Order of two Bloch levels at k = (1/2, 1/2, 0) in a rhombohedral lattice with space group R3̄c

A particle in the infinite continuum has H = −∇² + V, with

V = 0.3 C₁ + 0.2 C₂
C₁ = cos(2x + 2z) + cos(2y − 2z) + cos(2x − 2y − 2z)
C₂ = cos(3x − 2y − z) − cos(3x − y + z) − cos(2x − 3y − z) + cos(2x + y + z) + cos(x − 3y + z) − cos(x + 2y − z)

The coordinates are the phases bᵢ·r of the conventional cell's reciprocal basis, so ∇² = ∂x² + ∂x∂y + ∂y² + 0.75∂z², with energies in units of ħ²b₁²/2m. Reciprocal vectors G = (h, j, l) have integer entries with j + l − h divisible by 3, and |G|² = h² + hj + j² + 0.75l².

At Bloch vector k = (1/2, 1/2, 0), sector A is even under (x, y, z) → (−y, −x, z + π) and (−x, −y, −z). Sector B is odd under (−y, −x, z + π) and (−x, −y, −z). Bound their lowest levels, E_A and E_B, and Δ = E_B − E_A.

Bounds are rounded outwards (lower ones down, upper ones up), and each term in a sum's upper bound is rounded up. Percentages and bounds on Δ come from the printed numbers.

Term by term V ≥ −(0.3×3 + 0.2×6) = −2.1, and subdividing the cell proves V ≥ v = −1.23.

Sector A has symmetrized waves of kinetic energy 0.75, 2.25, 2.5, …, of which nine are needed.

function | kinetic energy t | mean square
f₁ = cos(x/2 + y/2) | 0.75 | 1/2
f₂ = cos(3x/2 + y/2 + z) − cos(x/2 + 3y/2 − z) | 4 | 1
f₃ = cos(3x/2 − y/2 + 2z) + cos(x/2 − 3y/2 + 2z) | 4.75 | 1
f₄ = cos(5x/2 − 3y/2 + z) − cos(3x/2 − 5y/2 + z) | 5.5 | 1
f₅ = cos(5x/2 − 3y/2 − 2z) + cos(3x/2 − 5y/2 − 2z) | 7.75 | 1
f₆ = cos(7x/2 − 3y/2 − z) − cos(3x/2 − 7y/2 − z) | 10 | 1
f₇ = cos(5x/2 + y/2 + 2z) + cos(x/2 + 5y/2 − 2z) | 10.75 | 1
f₈ = cos(7x/2 − y/2 + z) − cos(x/2 − 7y/2 + z) | 11.5 | 1
f₉ = cos(5x/2 + 3y/2 + z) − cos(3x/2 + 5y/2 − z) | 13 | 1

C₁f₁ = (1/2) f₃ + (1/2) f₅ + (1/2) f₇
C₂f₁ = (1/2) f₂ − (1/2) f₄ + (1/2) f₆ − (1/2) f₈ + (1/2) f₉
Vf₁ = 0.1 f₂ + 0.15 f₃ − 0.1 f₄ + 0.15 f₅ + 0.1 f₆ + 0.15 f₇ − 0.1 f₈ + 0.1 f₉

So f₁ has energy θ = 0.75, and squared couplings (after normalization) w₂ = 0.1²×2 = 0.02, w₃ = 0.15²×2 = 0.045, w₄ = 0.1²×2 = 0.02, w₅ = 0.15²×2 = 0.045, w₆ = 0.1²×2 = 0.02, w₇ = 0.15²×2 = 0.045, w₈ = 0.1²×2 = 0.02 and w₉ = 0.1²×2 = 0.02. Orthogonal to f₁, H ≥ t + v ≥ 2.25 − 1.23 = 1.02. By the Schur complement, any E below 1.02 with Σ w/(t + v − E) ≤ θ − E is a lower bound. At E = 0.699 the sum is 0.02/2.071 + 0.045/2.821 + 0.02/3.571 + 0.045/5.821 + 0.02/8.071 + 0.045/8.821 + 0.02/9.571 + 0.02/11.071 ≤ 0.0097 + 0.0160 + 0.0057 + 0.0078 + 0.0025 + 0.0052 + 0.0021 + 0.0019 = 0.0509, and θ − E = 0.051, so E_A ≥ 0.699. Temple's inequality, with variance Σw = 0.235 and the second level at least 1.02, gives 0.75 − 0.235/0.27 ≥ −0.121. V averages 0 in f₃, so f₁ + u f₃ has energy (0.75 + 0.6 u + 9.5 u²)/(1 + 2 u²), and u = −0.037 gives E_A ≤ 0.739.

Sector B starts at t = 0.75, 1, 2.5, …, of which ten are needed.

function | t | mean square
g₁ = sin(x/2 + y/2) | 0.75 | 1/2
g₂ = sin(3x/2 + y/2 + z) − sin(x/2 + 3y/2 − z) | 4 | 1
g₃ = sin(3x/2 − y/2 + 2z) − sin(x/2 − 3y/2 + 2z) | 4.75 | 1
g₄ = sin(5x/2 − 3y/2 + z) + sin(3x/2 − 5y/2 + z) | 5.5 | 1
g₅ = sin(5x/2 − 5y/2 − z) | 7 | 1/2
g₆ = sin(5x/2 − 3y/2 − 2z) − sin(3x/2 − 5y/2 − 2z) | 7.75 | 1
g₇ = sin(7x/2 − 3y/2 − z) + sin(3x/2 − 7y/2 − z) | 10 | 1
g₈ = sin(5x/2 + y/2 + 2z) + sin(x/2 + 5y/2 − 2z) | 10.75 | 1
g₉ = sin(7x/2 − y/2 + z) + sin(x/2 − 7y/2 + z) | 11.5 | 1
g₁₀ = sin(5x/2 + 3y/2 + z) − sin(3x/2 + 5y/2 − z) | 13 | 1

C₁g₁ = −(1/2) g₃ + (1/2) g₆ + (1/2) g₈
C₂g₁ = −(1/2) g₂ + (1/2) g₄ − g₅ + (1/2) g₇ − (1/2) g₉ + (1/2) g₁₀
Vg₁ = −0.1 g₂ − 0.15 g₃ + 0.1 g₄ − 0.2 g₅ + 0.15 g₆ + 0.1 g₇ + 0.15 g₈ − 0.1 g₉ + 0.1 g₁₀

Here θ = 0.75, and w₂ = 0.1²×2 = 0.02, w₃ = 0.15²×2 = 0.045, w₄ = 0.1²×2 = 0.02, w₅ = 0.2² = 0.04, w₆ = 0.15²×2 = 0.045, w₇ = 0.1²×2 = 0.02, w₈ = 0.15²×2 = 0.045, w₉ = 0.1²×2 = 0.02 and w₁₀ = 0.1²×2 = 0.02. E must stay below 1 − 1.23 = −0.23. At E = −0.24 the sum is 0.02/3.01 + 0.045/3.76 + 0.02/4.51 + 0.04/6.01 + 0.045/6.76 + 0.02/9.01 + 0.045/9.76 + 0.02/10.51 + 0.02/12.01 ≤ 0.007 + 0.012 + 0.005 + 0.007 + 0.007 + 0.003 + 0.005 + 0.002 + 0.002 = 0.050, and θ − E = 0.99, so E_B ≥ −0.24. Temple fails, as −0.23 ≤ θ. V averages 0 in g₃, so g₁ + u g₃ has energy (0.75 − 0.6 u + 9.5 u²)/(1 + 2 u²), and u = 0.037 gives E_B ≤ 0.74.

So far −0.979 ≤ Δ ≤ 0.041, which leaves the order open. Now let P project on a sector's n functions of least kinetic energy, listed above or not. Ritz's upper bound ignores the rest. Schur's lower bound keeps the couplings to them, but lowers V to −1.23 among them. Aronszajn's lowers W = V + 1.23 ≥ 0 to WP(PWP)⁻¹PW, and also bounds the second level, which Temple's inequality needs.

sector | n | Ritz (upper) | Schur | Aronszajn | Temple | (upper − best lower)/splitting | time
A | 1 | 0.750 | 0.699 | 0.701 | −0.121 | 815% | 4 ms
A | 3 | 0.750 | 0.699 | 0.701 | 0.552 | 815% | 5 ms
A | 7 | 0.733 | 0.707 | 0.708 | 0.608 | 416% | 5 ms
A | 16 | 0.7200 | 0.7106 | 0.7107 | 0.6555 | 155% | 6 ms
A | 36 | 0.711732 | 0.711695 | 0.711696 | 0.711193 | 0.60% | 9 ms
A | 80 | 0.7116999 | 0.7116978 | 0.7116978 | 0.7116527 | 0.035% | 20 ms
A | 176 | 0.71169791 | 0.71169790 | 0.71169790 | 0.71169786 | 0.00017% | 56 ms
B | 1 | 0.75 | −0.24 | −0.24 | no bound | 1.6×10⁴% | 3 ms
B | 3 | 0.750 | 0.691 | 0.694 | −0.695 | 931% | 3 ms
B | 7 | 0.729 | 0.701 | 0.702 | −0.123 | 449% | 3 ms
B | 16 | 0.716 | 0.704 | 0.704 | 0.272 | 200% | 4 ms
B | 36 | 0.705728 | 0.705682 | 0.705683 | 0.701932 | 0.75% | 7 ms
B | 81 | 0.7056870 | 0.7056850 | 0.7056850 | 0.7054302 | 0.033% | 17 ms
B | 181 | 0.70568510 | 0.70568509 | 0.70568509 | 0.70568482 | 0.00017% | 71 ms

Hence −0.00601282 ≤ Δ ≤ −0.00601280, and B is lower. Among all the levels at this k (uncertified), E_A is band 2 and E_B is band 1.

First-order perturbation theory gives Δ = 0, missing the splitting. Second order gives 0.75 − 0.02/3.25 − 0.045/4 − 0.02/4.75 − 0.045/7 − 0.02/9.25 − 0.045/10 − 0.02/10.75 − 0.02/12.25 ≈ 0.71180 for A, which is provably too high, by about 1.7% of |Δ|. For B it gives 0.75 − 0.02/3.25 − 0.045/4 − 0.02/4.75 − 0.04/6.25 − 0.045/7 − 0.02/9.25 − 0.045/10 − 0.02/10.75 − 0.02/12.25 ≈ 0.70540, which is provably too low, by about 4.7% of |Δ|.

Against E_A ≈ 0.71170, at n = 7 the Ritz value, 0.73217, is 0.02047 too high and the Schur bound, 0.70756, is 0.00414 too low. The omitted part of the state has mean kinetic energy 8.2 and mean potential −0.01 (uncertified), where the bound assumes −1.23. Giving every omitted function the least of their kinetic energies, 5.5, makes the Schur bound 0.68469, which multiplies its error by 6.5. Using the floor −2.1 instead makes the Schur bound 0.70323, which multiplies its error by 2.0.